Two-sided bounds on the π ionization energies of benzonitrile

Benzonitrile, C₇H₅N, is the planar ring C(CN)–CH–CH–CH–CH–CH, numbered 1 to 6 in that order, with C7–N8 on C1. The ring atoms lie on a circle in the yz plane, with z pointing from its centre to C1 and numbers increasing from +z towards +y, and outside bonds are radial. Its bonds, and their symmetric copies, are C1–C2 = 1.41, C2–C3 = 1.40, C3–C4 = 1.40, C1–C7 = 1.44, C7–N8 = 1.16 and C–H = 1.09 Å. Ĥ is the Coulomb Hamiltonian of 8 π electrons (46 more are frozen) in 8 orbitals: π₁² π₂² π₃² π₄² of Hartree–Fock (RHF) in cc-pVDZ, and the 4 virtual π combinations closest to the STO-3G space. Its rounded integrals define a finite-basis problem, not the continuum one. Energies are in eV, with totals counted from E(RHF) = −322.461 Eh. The Fock levels are π₁ −14.91 (24% on C1), π₂ −13.00 (34% on N8), π₃ −9.85, π₄ −9.66 (29% on C1), π₅ 4.50 (26% on C4), π₆ 5.76, π₇ 9.49 (31% on C7) and π₈ 12.64 (23% on C1). Percentages are uncertified weights of orbitals on atoms and, below, of vectors in excitations i → a of the RHF determinant (only the largest are listed).

ψ is the lowest of 924 ¹A₁ states (in C₂v). Bound the vertical ionization energies I₁ ≤ I₂ ≤ …, counted within each symmetry, to ²B₁ and ²A₂ states of C₇H₅N⁺ in the same orbitals, with trial spaces of up to n + 1 holes and n particles (1h, 2h1p, …) and sharp floors under higher levels. Bounds are rounded outwards. Widths are taken from the printed bounds; other table entries, intermediate steps and diagnostics use unrounded values.

As exceptions, the intervals for I + ε and comparisons between bounds come from the printed numbers. In the tables, the Ritz value θ₁ is an upper bound, and so is rounded up.

A converged Temple bound fixes ψ's energy at −2.5303. Counted from there, Ritz values θ_j are upper bounds on I_j. Let W be the Gram matrix of their residuals, with W₁₁ = σ₁². Let β_m be level m + 1, rounded down after an untimed diagonalization and proved by a Cholesky factorization, so that I_(m+1) ≥ β_m. If θ_m < β_m, the eigenvalues of the m×m matrix θ_j δ_jk − W_jk/√((β_m − θ_j)(β_m − θ_k)) are lower bounds on I₁ to I_m (Lehmann; Temple for m = 1).

²B₁ has 1204 states, beginning with 88% π₄ hole, 70% π₂ hole, 64% π₁ hole and 48% π₄² → π₅, and β₁ = 12.42, β₂ = 13.78 and β₃ = 15.72. The bare π₄ hole has θ = 9.659 + 2.530, and 24% of its variance is from 2h1p terms; its largest part is 9.0% π₃² π₄ → π₆². At 3h2p, θ₁ = 9.805, θ₂ = 12.689, W₁₁ = 6.506, W₂₂ = 8.658 and |W₁₂| = 0.1425. Temple gives I₁ ≥ 9.805 − 6.506/(12.42 − 9.805) ≈ 7.31. For m = 2 the diagonal is 9.805 − 6.506/3.975 = 8.17 and 12.689 − 8.658/1.091 = 4.75, and the coupling 0.1425/√(3.975×1.091) = 0.0684, so I₁ ≥ 4.75 and I₂ ≥ 8.16.
space | size | ms | θ₁ | σ₁ | I₁ ≥ (m = 1) | I₁ ≥ (m = 2) | I₁ ≥ (m = 3) | I₂ without β₁ | I₃ without β₂
1h | 3 | 3 | 12.19 | 7.26 | −218 | – | – | ≤ 15.53 | ≤ 17.44
2h1p | 39 | 2 | 11.34 | 6.31 | −25.31 | – | −568 | [−12.21, 14.25] | [2.29, 15.66]
3h2p | 215 | 3 | 9.81 | 2.55 | 7.31 | 4.75 | 7.79 | [8.70, 12.69] | [10.06, 14.11]
4h3p | 602 | 17 | 9.71 | 1.74 | 8.59 | 8.95 | 9.20 | [11.41, 12.50] | [12.13, 13.87]
5h4p | 989 | 78 | 9.641 | 0.416 | 9.578 | 9.599 | 9.612 | [12.362, 12.426] | [13.65, 13.79]
6h5p | 1165 | 120 | 9.6387 | 0.204 | 9.6236 | 9.6285 | 9.6317 | [12.407, 12.423] | [13.755, 13.782]
At 4h3p, m = 3 is 2.2 times as tight as Temple. At 3h2p, m = 2 is 2.0 times looser than Temple.

²A₂ has 1148 states, beginning with 87% π₃ hole, 53% π₃ π₄ → π₅, 31% π₃² → π₆ and 34% π₄² → π₆, and β₁ = 15.86, β₂ = 17.04 and β₃ = 17.19. The bare π₃ hole has θ = 9.846 + 2.530, and 21% of its variance is from 2h1p terms; its largest part is 7.0% π₁ π₃ π₄ → π₅ π₈. At 2h1p, Temple gives I₁ ≥ 11.560 − 6.399²/(15.86 − 11.560) ≈ 2.03.
space | size | ms | θ₁ | σ₁ | I₁ ≥ (m = 1) | I₁ ≥ (m = 2) | I₁ ≥ (m = 3)
1h | 1 | 1 | 12.38 | 7.21 | −2.54 | – | –
2h1p | 29 | 2 | 11.57 | 6.40 | 2.03 | – | –
3h2p | 197 | 3 | 9.99 | 2.55 | 8.88 | −275 | –
4h3p | 574 | 16 | 9.89 | 1.78 | 9.35 | 9.44 | −32.27
5h4p | 951 | 65 | 9.822 | 0.413 | 9.793 | 9.797 | 7.534
6h5p | 1119 | 110 | 9.8194 | 0.210 | 9.8120 | 9.8132 | 9.8134
At 3h2p, m = 2 is 260 times looser than Temple.

The best bounds, including those from β, compare with Koopmans' theorem (ε is the Fock level, as rounded) as follows, for the distinct tabulated levels enclosed to within 2 eV:
state | largest part | I | width/I | Koopmans' −ε | I + ε
1 ²B₁ | 88% π₄ hole | [9.6317, 9.6387] | 0.073% | 9.66 | [−0.0283, −0.0213]
1 ²A₂ | 87% π₃ hole | [9.8134, 9.8194] | 0.061% | 9.85 | [−0.0366, −0.0306]
2 ²B₁ | 70% π₂ hole | [12.42, 12.423] | 0.024% | 13.00 | [−0.580, −0.577]
3 ²B₁ | 64% π₁ hole | [13.78, 13.782] | 0.015% | 14.91 | [−1.130, −1.128]